Do 5gγ and 6hπ cross in NB¹¹⁺?

An electron in ℝ³ has H = −½Δ − 7/r_A − 5/r_B in atomic units, with A and B fixed R apart. In ξ = (r_A+r_B)/R and η = (r_B−r_A)/R, the level 5gγ has axial angular momentum m = 4, no node in ξ and no node in η, and 6hπ has m = 1, no node in ξ and 4 nodes in η (the names are those of the united atom). Are their energies E(R) ever equal?

Bounds are rounded outwards (lower ones down, upper ones up). The column "apart by at least" and the percentage come from the printed bounds.

5gγ starts from charge 12's 5g as −72/25 + 0.1629R². At large R, 5gγ becomes A's n = 5 parabolic state with n₁ = 0, n₂ = 0, at −49/50. There it is about −49/50 − 5/R.
6hπ starts from charge 12's 6h as −2 − 0.03263R². 2pπ, 3dπ, 4fπ, 5gπ and 6hπ never cross, so at large R they end at −49/8 (n = 2 on A), −25/8 (n = 2 on B), −49/18 (n = 3 on A), −49/32 (n = 4 on A) and −25/18 (n = 3 on B), 6hπ with parabolic numbers n₁ = 0, n₂ = 1. There it is about −25/18 − 7/R − 63/(10R²).
These series put 5gγ lower at small R and 6hπ lower at large R.

With E = −2p²/R², 2r_Ar_B(H−E) is the sum of X = −∂(ξ²−1)∂ + m²/(ξ²−1) + p²(ξ²−1) − 12Rξ on ξ > 1 and Y = −∂(1−η²)∂ + m²/(1−η²) + p²(1−η²) − 2Rη on |η| < 1. 5gγ pairs X's lowest eigenvalue α with Y's lowest β, and 6hπ the lowest with the fifth. As α + β grows with p and vanishes at the level, a level is above a trial energy exactly when its α + β > 0 there. On Laguerre and Legendre series, X and Y are diagonal plus a sum of squares. Dropping the squares beyond a cut gives exact floors under α and β, and zeroing the coefficients beyond it gives ceilings.
At R = 2 and p = 2.15, 5gγ has α ≤ −26.5 and β ≤ 24.1, so α + β ≤ −2.4; 6hπ has α ≥ −30.5 and β ≥ 32.4, so α + β ≥ 1.9. So 5gγ < −2(2.15/2)² < 6hπ.
At R = 3.5 and p = 3.7, 5gγ has α ≥ −29.4 and β ≥ 31.6, so α + β ≥ 2.2; 6hπ has α ≤ −39.8 and β ≤ 37.4, so α + β ≤ −2.4. So 6hπ < −2(3.7/3.5)² < 5gγ.
Hence they cross between 2 and 3.5. At 3.5, cuts at N Laguerre and L Legendre terms give:
N | L | 6hπ | 5gγ | apart by at least | time
2 | 6 | [−2.97, −2.35] | [−2.15, −2.12] | 0.2 | 6 ms
3 | 8 | [−2.462, −2.440] | [−2.133, −2.132] | 0.307 | 7 ms

Bisecting [2, 3.5], with cuts that enclose each level to 1/30 of their difference before rounding:
R | 5gγ | 6hπ | lower | N, L (each the larger of the two levels')
3 | [−2.24, −2.23] | [−2.35, −2.34] | 6hπ | 4, 9
2.5 | [−2.36, −2.35] | [−2.25, −2.23] | 5gγ | 4, 8
2.8 | [−2.286, −2.285] | [−2.304, −2.302] | 6hπ | 4, 9
2.6 | [−2.335, −2.332] | [−2.261, −2.260] | 5gγ | 4, 9
2.7 | [−2.309, −2.308] | [−2.282, −2.281] | 5gγ | 4, 9
2.75 | [−2.2970, −2.2968] | [−2.2922, −2.2920] | 5gγ | 5, 9
2.78 | [−2.2900, −2.2897] | [−2.2987, −2.2985] | 6hπ | 5, 9
2.76 | [−2.29452, −2.29451] | [−2.29424, −2.29423] | 5gγ | 5, 10
2.77 | [−2.2923, −2.2921] | [−2.2965, −2.2963] | 6hπ | 5, 9
2.765 | [−2.2934, −2.2933] | [−2.2954, −2.2953] | 6hπ | 5, 10
A crossing lies in [2.76, 2.765], a range of 0.18%. The product RE falls as R grows, by the virial theorem, so the energy there is between 2.765×(−2.2934)/2.76 ≥ −2.2976 and 2.76×(−2.2945)/2.765 ≤ −2.2903, using long cuts for 5gγ's floor at 2.765 and its ceiling at 2.76.

There, uncertified, 5gγ has kinetic energy 1.64, ⟨ξ⟩ = 2.17 and ⟨η⟩ = 0.13 in its eigenfunctions of X and Y, and 6hπ has 2.89, 1.81 and −0.04, so the slopes differ by 1.25/2.76 ≈ 0.45.

Since RE falls, on a stretch [x, y] the difference 5gγ − 6hπ is at least (y × 5gγ's floor at y − x × 6hπ's ceiling at x)/y:
on [4.3, 6], (4.3×2.53 − 6×1.75)/6 ≥ 0.0631;
on [3.63, 4.3], (3.63×2.46 − 4.3×1.99)/4.3 ≥ 0.0866;
on [3.5, 3.63], (3.5×2.44 − 3.63×2.11)/3.63 ≥ 0.242.
That excludes a crossing from 3.5 to 6.